19 + 2 + 2 unequal charges on the sphere S² with the Riesz repulsion 1/r²

23 classical particles lie on the unit sphere in ℝ³: 19 of kind A with charge q = 1, 2 of kind B with charge q = 3 and 2 of kind C with charge q = 10. A pair at chord distance r has the energy qq′ times 1/r². Enclose the lowest total energy E₀.

Bounds are rounded outwards (lower ones down, upper ones up). Unless stated otherwise, gaps come from the printed bounds, and shares of the gap are rounded so that they add up.

With t = x·y = 1 − r²/2, two unit charges have f(t) = 1/(2 − 2t). The zonal polynomials of S² are P₁ = t, P₂ = (3t² − 1)/2, P₃ = (5t³ − 3t)/2, P₄ = (35t⁴ − 30t² + 3)/8, … By the addition theorem, Σ_ij z_i z_j P_k(t_ij) ≥ 0 for any weights z.

First take z = q. Then any h = Σ c_k P_k ≤ f with c₁, c₂, … ≥ 0 gives E₀ ≥ [2025c₀ − 237h(1)]/2, as Σq = 45 and Σq² = 237. That is the Delsarte–Yudin problem for M = 675/79 ≈ 8.544 equal particles. If their low multipoles vanished, a particle's partners would have Σ t^j = M⟨t^j⟩ − 1, with the uniform average ⟨t^j⟩, that is −1, 1.8481, −1, 0.7089, … The best h of degree m touches f at the nodes t of their Gauss or Radau rule, with weights w, and proves 118.5 Σ w f. The table uses the unrounded t and w.
m | t (w) | f(t) | lower bound
1 | −0.133 (7.54) | 0.4415 | 394
2 | −1 (1.75), 0.130 (5.79) | 0.2500, 0.5744 | 446
3 | −0.705 (3.09), 0.265 (4.45) | 0.2933, 0.6801 | 466.2

A single h touches f at the same t for all pairs, whatever their charges. Instead give pairs of the kinds a and b their own h_ab = c_ab + Σ G_k[a, b] P_k ≤ f. If the matrices G_k are positive semidefinite, each multipole term T_k = ½ Σ_ij q_i q_j G_k[a_i, a_j] P_k(t_ij) is nonnegative, and E is a constant plus Σ_pairs qq′(f − h_ab) + Σ T_k. A certificate of degree 3, checked in interval arithmetic, is
h_AA = 0.7475 + 1.084 P₁ + 0.831 P₂ + 0.504 P₃
h_AB = 0.7445 + 0.963 P₁ + 0.671 P₂ + 0.328 P₃
h_AC = 0.6806 + 0.711 P₁ + 0.375 P₂ + 0.119 P₃
h_BB = 0.7248 + 0.858 P₁ + 0.542 P₂ + 0.215 P₃
h_BC = 0.6506 + 0.633 P₁ + 0.303 P₂ + 0.078 P₃
h_CC = 0.5757 + 0.468 P₁ + 0.17 P₂ + 0.029 P₃
The G_k pass an exact positivity test, with determinants 2.4×10⁻⁶, 9.1×10⁻⁸, 5.5×10⁻⁷. The constant is qq′c_ab for each pair, less ½q² Σ_k G_k[a, a] for each particle:
E₀ ≥ 171 × 0.7475 + 114 × 0.7445 + 380 × 0.6806 + 9 × 0.7248 + 120 × 0.6506 + 100 × 0.5757 − 9.5 × 2.419 − 9 × 1.615 − 100 × 0.667 = 509.2732.

Semidefinite programs give the best certificates. The middle columns are the dual optimum's nearest shell with at least 0.05 partners, as t (partners), and are uncertified.
degree | A around A | A around B | A around C | B around B | B around C | C around C | lower bound | seconds
1 | 0.055 (18) | 0.009 (19) | −0.152 (19) | −0.039 (1) | −0.208 (2) | −0.404 (1) | 402 | 0.06
2 | 0.387 (13.28) | 0.322 (16.29) | 0.096 (14.6) | 0.251 (0.38) | 0.001 (1.43) | −0.332 (1) | 466.4 | 0.09
3 | 0.606 (9.54) | 0.523 (8.96) | 0.224 (12.29) | 0.427 (1) | 0.088 (1.42) | −0.385 (0.6) | 509.7 | 0.1
5 | 0.745 (5.39) | 0.632 (6.64) | 0.349 (11.14) | 0.491 (1) | 0.125 (0.79) | −0.809 (1) | 541.5 | 0.2
8 | 0.794 (3.52) | 0.677 (6.66) | 0.439 (8.77) | 0.494 (0.48) | −0.234 (2) | −0.745 (0.41) | 553.22 | 0.4
13 | 0.793 (3.46) | 0.684 (6.72) | 0.449 (8.41) | 0.511 (0.15) | −0.227 (2) | −0.632 (0.37) | 553.641 | 0.6
22 | 0.793 (3.45) | 0.684 (6.68) | 0.448 (8.44) | 0.51 (0.2) | −0.231 (2) | −0.624 (0.37) | 553.652 | 1.3

The best of 800 numerical descents (point group C2v) has its nearest pairs in these ranges (up to four in a row).
pairs | t (partners) | energy of all such pairs
A around A | 0.83 to 0.77 (3.26), 0.49 (0.21), 0.4 to 0.26 (3.68), 0.08 (0.42) | 143.6352
A around B | 0.72 to 0.65 (7), 0.25 to 0.23 (4), −0.26 (1), −0.36 (2) | 97.3763
A around C | 0.48 to 0.43 (7), 0.35 (2), −0.04 to −0.13 (5), −0.62 (2) | 232.3591
B around B | 0.14 (1) | 5.2349
B around C | −0.32 (2) | 45.4034
C around C | −0.64 (1) | 30.5348
So 553.652 ≤ E₀ ≤ 554.544. Relative to the upper bound, the gap is 16% with a single h of degree 3, and with matrices 28% at degree 1, 16% at 2, 8.1% at 3, 2.4% at 5, 0.24% at 8, 0.16% at 13 and 0.16% at 22.

From unrounded values, the last gap comes from f − h on AA pairs (19%), f − h on AB pairs (12%), f − h on AC pairs (12%), T₈ (12%) and other terms, each no larger (45% in all). In the degree-22 certificate, the top eigenvectors of G₁, G₂, …, times the charges, weight a C 5.47, 3.49, 1.72, 0.23, −0.8, −1.3, −1.14, −0.39 times as much as an A, against the charge ratio 10.